Counting the levels of AlH¹³⁺ under −4.5 at R = 2

An electron in ℝ³ has H = −½Δ − 13/r_A − 1/r_B in atomic units, with A and B fixed 2 apart. How many states, not counting spin, lie below E = −4.5?

Intervals for energies are rounded outwards (lower ends down, upper ends up). The percentage comes from the printed numbers.

The united atom, of charge 14, has n < 14/3 there, or 1 + 4 + 9 + 16 = 30 states. The classical phase space holds 31.9. None of this is a proof.

With ξ = (r_A+r_B)/2, η = (r_B−r_A)/2 and axial angular momentum ±m, 2r_Ar_B(H + 4.5) splits into
X = −∂(ξ²−1)∂ + m²/(ξ²−1) + 9(ξ²−1) − 28ξ and Y = −∂(1−η²)∂ + m²/(1−η²) + 9(1−η²) − 24η.
Its positive prefactor keeps the number of negative directions, so each pair of eigenvalues with αᵢ + βⱼ < 0 is one level under −4.5, whose united-atom name has l = j+m and n = i+l+1. On Laguerre and Legendre series X and Y are diagonal plus squares. Dropping all squares gives αᵢ ≥ 6(2i+m+1) − m²/4 − 406/9 and βⱼ ≥ l(l+1) − 24. Keeping the squares among the first N and L coefficients raises these floors, and setting the other coefficients to zero gives ceilings. That brackets the number of levels at each m:
N | L | m=0 | m=1 | m=2 | m=3 | m≥4 | states | time
0 | 0 | 0–32 | 0–24 | 0–14 | 0–9 | 0–6 | 0–138 | 1 ms
2 | 3 | 5–25 | 3–16 | 3–8 | 1–4 | 0–1 | 19–83 | 6 ms
3 | 5 | 9–17 | 6–8 | 3–4 | 1 | 0 | 29–43 | 7 ms
4 | 7 | 10–12 | 6 | 3 | 1 | 0 | 30–32 | 9 ms
5 | 9 | 10 | 6 | 3 | 1 | 0 | 30 | 10 ms

Here are the eigenvalues, each certified to a unit in its last place, and the last β with which each α has a negative sum. All of them grow with m, so the first empty m ends the list.
m = 0: α = −27.6, −19.6, −7.5, 7.6, 25.3, …; β = −15.6, 0.3, 13.2, 22.1, 28.1, …. −27.6 pairs up to 22.1 (1sσ to 4fσ); −19.6 pairs up to 13.2 (2sσ to 4dσ); −7.5 pairs up to 0.3 (3sσ, 4pσ); 7.6 pairs up to −15.6 (4sσ).
m = 1: α = −25.4, −14.6, −0.8, 15.7, …; β = −6.8, 7.7, 19.1, 27.7, …. −25.4 pairs up to 19.1 (2pπ to 4fπ); −14.6 pairs up to 7.7 (3pπ, 4dπ); −0.8 pairs up to −6.8 (4pπ).
m = 2: α = −22.6, −9.7, 5.7, …; β = 2.3, 15.7, 26.5, …. −22.6 pairs up to 15.7 (3dδ, 4fδ); −9.7 pairs up to 2.3 (4dδ).
m = 3: α = −19.4, −4.8, …; β = 12.0, 24.8, …. −19.4 pairs up to 12.0 (4fφ).
m = 4: α = −15.9, …; β = 22.6, …. No sum is negative.
That makes exactly 10 + 2×(6 + 3 + 1) = 30 states.

The last level in is 4sσ, in [−5.58, −5.57], and the first out is 5gσ, in [−4.34, −4.33]. Phase space was 6.3% too high.

At R = 1, X's last terms become 2.25(ξ²−1) − 14ξ, and Y's 2.25(1−η²) − 12η.
m = 0: α = −19.8, −13.6, −7.4, 1.5, 12.4, …; β = −6.9, 2.6, 9.5, 14.8, 22.0, …. −19.8 pairs up to 14.8 (1sσ to 4fσ); −13.6 pairs up to 9.5 (2sσ to 4dσ); −7.4 pairs up to 2.6 (3sσ, 4pσ); 1.5 pairs up to −6.9 (4sσ).
m = 1: α = −19.5, −12.0, −3.8, 6.3, …; β = −1.4, 7.2, 14.2, 22.0, …. −19.5 pairs up to 14.2 (2pπ to 4fπ); −12.0 pairs up to 7.2 (3pπ, 4dπ); −3.8 pairs up to −1.4 (4pπ).
m = 2: α = −18.8, −10.1, −0.5, …; β = 4.8, 13.2, 21.7, …. −18.8 pairs up to 13.2 (3dδ, 4fδ); −10.1 pairs up to 4.8 (4dδ).
m = 3: α = −17.8, −8.0, …; β = 12.0, 21.3, …. −17.8 pairs up to 12.0 (4fφ).
m = 4: α = −16.7, …; β = 20.7, …. No sum is negative.
That makes exactly 10 + 2×(6 + 3 + 1) = 30 states.

At R = 4, X's last terms become 36(ξ²−1) − 56ξ, and Y's 36(1−η²) − 48η.
m = 0: α = −48.4, −29.5, −6.0, 21.0, 51.2, …; β = −33.3, −5.3, 19.2, 39.4, 51.6, …. −48.4 pairs up to 39.4 (1sσ to 4fσ); −29.5 pairs up to 19.2 (2sσ to 4dσ); −6.0 pairs up to −5.3 (3sσ, 4pσ); 21.0 pairs up to −33.3 (4sσ).
m = 1: α = −40.3, −18.8, 6.6, 35.3, …; β = −18.5, 7.9, 30.5, 48.1, …. −40.3 pairs up to 30.5 (2pπ to 4fπ); −18.8 pairs up to 7.9 (3pπ, 4dπ); 6.6 pairs up to −18.5 (4pπ).
m = 2: α = −31.8, −8.1, 19.1, …; β = −3.4, 21.4, 42.0, …. −31.8 pairs up to 21.4 (3dδ, 4fδ); −8.1 pairs up to −3.4 (4dδ).
m = 3: α = −23.1, 2.7, …; β = 12.0, 35.1, …. −23.1 pairs up to 12.0 (4fφ).
m = 4: α = −14.1, …; β = 27.7, …. No sum is negative.
That makes exactly 10 + 2×(6 + 3 + 1) = 30 states.